Spin conditions in density-matrix bounds: NaAs, (4e, 7o)

The bond length is set to 2.75 Å. H is the Coulomb Hamiltonian of 4 electrons in the 7 natural orbitals of a CASSCF/cc-pVTZ solution, averaged equally over ³A₂ and ¹A₂, with 20 inner orbitals (11 a₁, 1 a₂, 4 b₁, 4 b₂) kept full. This finite model is defined by its integrals in double precision, and its lower bounds say nothing about the continuum.

Orbitals (C2v labels; main atomic weights; outer means beyond the valence shells):
1 (a₁): σ on As; As 4p 62%, As 4s 33%
2 (b₁), 3 (b₂): As 4pπ
4 (a₁): outer σ
5 (b₁), 6 (b₂): outer As dπ
7 (a₁): outer σ

The determinant Φ with occupations |2110000⟩ and unpaired spins up lies at −2396.0984 hartree. E is H's lowest triplet eigenvalue, in millihartree (mEh) from there, and −E will be called the correlation energy. How much does each way of imposing the spin tighten the lower bound, and can the bounds order the triplet and the singlet of this H?

Energy bounds are rounded outwards (lower ones down, upper ones up). The gaps and percentages that follow come from the printed numbers, and are rounded up where marked ≤.

⟨H⟩ is linear in the one- and two-electron density matrices (the moments), so its minimum under conditions that every state obeys is a lower bound, here certified in interval arithmetic. The minimizing moments are called the optimum. With annihilators a, occupations n = a†a and their total N, ⟨B†B⟩ ≥ 0 for any linear combination B of monomials aa (D), a†a† (Q) or a†a (G). For aaa (T1) or a†aa (T2), the three-electron terms cancel in ⟨B†B + BB†⟩ ≥ 0. T2′ is ⟨B†B + CC†⟩ ≥ 0, where C is of type a†aa and B adds single annihilators to it.

Full CI (56 ³A₂ functions) gives a state Ψ with the leading weights |2110000⟩ 0.971, |0112000⟩ 0.0055, |1011100⟩ 0.0032, |1101010⟩ 0.0032, |0210100⟩ 0.0027, |0120010⟩ 0.0027 and occupations 1.954, 0.998, 0.998, 0.018, 0.012, 0.012, 0.006. Ψ proves E ≤ −31.395 and is numerically exact, so a lower bound's gap to that is its own slack. The lowest singlet (¹A₂, led by |2110000⟩ 0.972, |0112000⟩ 0.0054) is at most 6.747 and the lowest quintet (⁵A₂, led by |1111000⟩ 0.949, |1110001⟩ 0.040) is at most 339.3.

With only ⟨X(N − 4)⟩ = 0, for X = 1 or a†a, every spin is admitted. ⟨X(S_z − 1)⟩ = 0 admits every S ≥ 1. ⟨S²⟩ = 2 on spin-averaged moments admits mixtures, such as 2/3 singlet and 1/3 quintet (2/3×0 + 1/3×6 = 2). Those trial states give 2/3×6.747 + 1/3×339.3 ≈ 117.6, which is above E, so this mixture does no harm. One can also fix ⟨S²⟩ together with any S_z of the triplet. In the top component, S_z = 1, which is Ψ's and has 3 ↑ and 1 ↓ electrons, ⟨S₋S₊⟩ = 2 − 1×2 = 0, so ⟨XS₊⟩ = 0 as well.

Lower bounds on E, with gaps over the correlation energy (– was not run):
imposed | moments | DQG | DQG+T1 | DQG+T1+T2′ | seconds | ⟨S²⟩ at DQG
no spin | 209 | −35.95 (15%) | −34.88 (11%) | −31.551 (0.50%) | 0.09/0.2/0.8 | 2.00
S², averaged | 209 | −35.95 (15%) | −34.72 (11%) | −31.542 (0.47%) | 0.08/0.2/0.8 | 2.00
S_z = 1 alone | 503 | −31.723 (1.0%) | −31.588 (0.61%) | – | 0.3/0.6 | 2.00
S², S_z = 0 | 503 | −35.09 (12%) | −34.07 (8.5%) | – | 0.3/0.5 | 2.00
S², S_z = 1, S₊ | 503 | −31.706 (0.99%) | −31.585 (0.61%) | −31.396 (≤ 0.0032%) | 0.3/0.5/3.8 | 2.00

The top component closes 93% of the averaged DQG gap.

Even in the top component, the DQG optimum violates T1, for example on orbitals 1 [σ on As], 2 [As 4pπ] and 5 [outer As dπ]. Take B₁ = a₂↑a₁↓a₁↑ and B₂ = a₅↑a₂↓a₂↑ (braces are anticommutators).
rounded mean of | Ψ | DQG
{B₁†, B₁} = n₁↑n₁↓n₂↑ + (1−n₁↑)(1−n₁↓)(1−n₂↑) = 1 − n₁↑ − n₁↓ − n₂↑ + n₁↑n₁↓ + n₁↑n₂↑ + n₁↓n₂↑ | 0.97101 | 0.97065
{B₂†, B₂} = n₂↑n₂↓n₅↑ + (1−n₂↑)(1−n₂↓)(1−n₅↑) | 0.00285 | 0.00260
{B₁†, B₂} = [n₂↑ + (1−n₂↑)]a†₁↑a†₁↓a₅↑a₂↓ = a†₁↑a†₁↓a₅↑a₂↓ | −0.05125 | −0.05142
In the last column the cross term's size exceeds the Cauchy–Schwarz limit √(0.97065×0.00260) = 0.05024. For B = B₁ + 17B₂, ⟨B†B + BB†⟩ = 0.97065 + 289×0.00260 − 34×0.05142 = −0.02623, against 0.05216 in Ψ. Alone, this 2×2 block gains next to nothing.

There too, the DQG optimum violates T2, for example on orbitals 1 [σ on As], 3 [As 4pπ] and 6 [outer As dπ]. Take B₁ = a†₆↓a₃↑a₁↑, B₂ = a†₃↓a₃↑a₁↑ and B₃ = a†₁↓a₆↑a₃↑.
rounded mean of | Ψ | DQG
{B₁†, B₁} = n₁↑n₃↑(1−n₆↓) + (1−n₁↑)(1−n₃↑)n₆↓ = n₆↓ + n₁↑n₃↑ − n₁↑n₆↓ − n₃↑n₆↓ | 0.97446 | 0.97460
{B₂†, B₂} = n₁↑n₃↑(1−n₃↓) + (1−n₁↑)(1−n₃↑)n₃↓ | 0.97446 | 0.97453
{B₃†, B₃} = (1−n₁↓)n₃↑n₆↑ + n₁↓(1−n₃↑)(1−n₆↑) | 0.00538 | 0.00508
{B₁†, B₂} = −[n₁↑n₃↑ − (1−n₁↑)(1−n₃↑)]a†₃↓a₆↓ = (1 − n₁↑ − n₃↑)a†₃↓a₆↓ | 0.00000 | 0.00004
{B₁†, B₃} = [n₃↑ + (1−n₃↑)]a†₁↑a†₁↓a₆↓a₆↑ = a†₁↑a†₁↓a₆↓a₆↑ | −0.05096 | −0.05096
{B₂†, B₃} = −[n₃↑ + (1−n₃↑)]a†₁↑a†₁↓a₆↑a₃↓ = −a†₁↑a†₁↓a₆↑a₃↓ | −0.05125 | −0.05142
For B = B₁ + B₂ + 17B₃, the last column gives ⟨B†B + BB†⟩ = 0.97460 + 0.97453 + 289×0.00508 + 2×0.00004 − 34×0.05096 − 34×0.05142 = −0.06359, against 0.02860 in Ψ. Alone, this 3×3 block gives E ≥ −31.704, closing 0.6% of the gap.

With averaged moments, the DQG optimum violates T1, for example on orbitals 1 [σ on As], 2 [As 4pπ] and 5 [outer As dπ]. Take B₁ = a₅↑a₂↓a₁↑ and B₂ = a₅↑a₂↑a₁↓.
rounded mean of | averaged Ψ | DQG
{B₁†, B₁} = n₁↑n₂↓n₅↑ + (1−n₁↑)(1−n₂↓)(1−n₅↑) = 1 − n₁↑ − n₂↓ − n₅↑ + n₁↑n₂↓ + n₁↑n₅↑ + n₂↓n₅↑ | 0.0092 | 0.0072
{B₂†, B₂} = n₁↓n₂↑n₅↑ + (1−n₁↓)(1−n₂↑)(1−n₅↑) | 0.0092 | 0.0043
{B₁†, B₂} = [n₅↑ + (1−n₅↑)]a†₁↑a†₂↓a₂↑a₁↓ = a†₁↑a†₂↓a₂↑a₁↓ | −0.0005 | 0.0064
In the last column the cross term's size exceeds the Cauchy–Schwarz limit √(0.0072×0.0043) = 0.0056. For B = B₁ − B₂, ⟨B†B + BB†⟩ = 0.0072 + 0.0043 − 2×0.0064 = −0.0013, against 0.0194 in the averaged Ψ.

The singlet is bounded with averaged moments and ⟨S²⟩ = 0. With the top component's bounds and the two trial energies, that encloses its height above the triplet.
conditions | singlet ≥ | at least | at most
DQG | 2.12 | 2.12 − (−31.395) = 33.515 | 6.747 − (−31.706) = 38.453
DQG+T1 | 2.90 | 2.90 − (−31.395) = 34.295 | 6.747 − (−31.585) = 38.332
DQG+T1+T2′ | 6.670 | 6.670 − (−31.395) = 38.065 | 6.747 − (−31.396) = 38.143
DQG proves that the triplet is the lower of the two in these orbitals, and the last rung pins the splitting to a width of 0.078, or 0.20% of the trial energies' difference.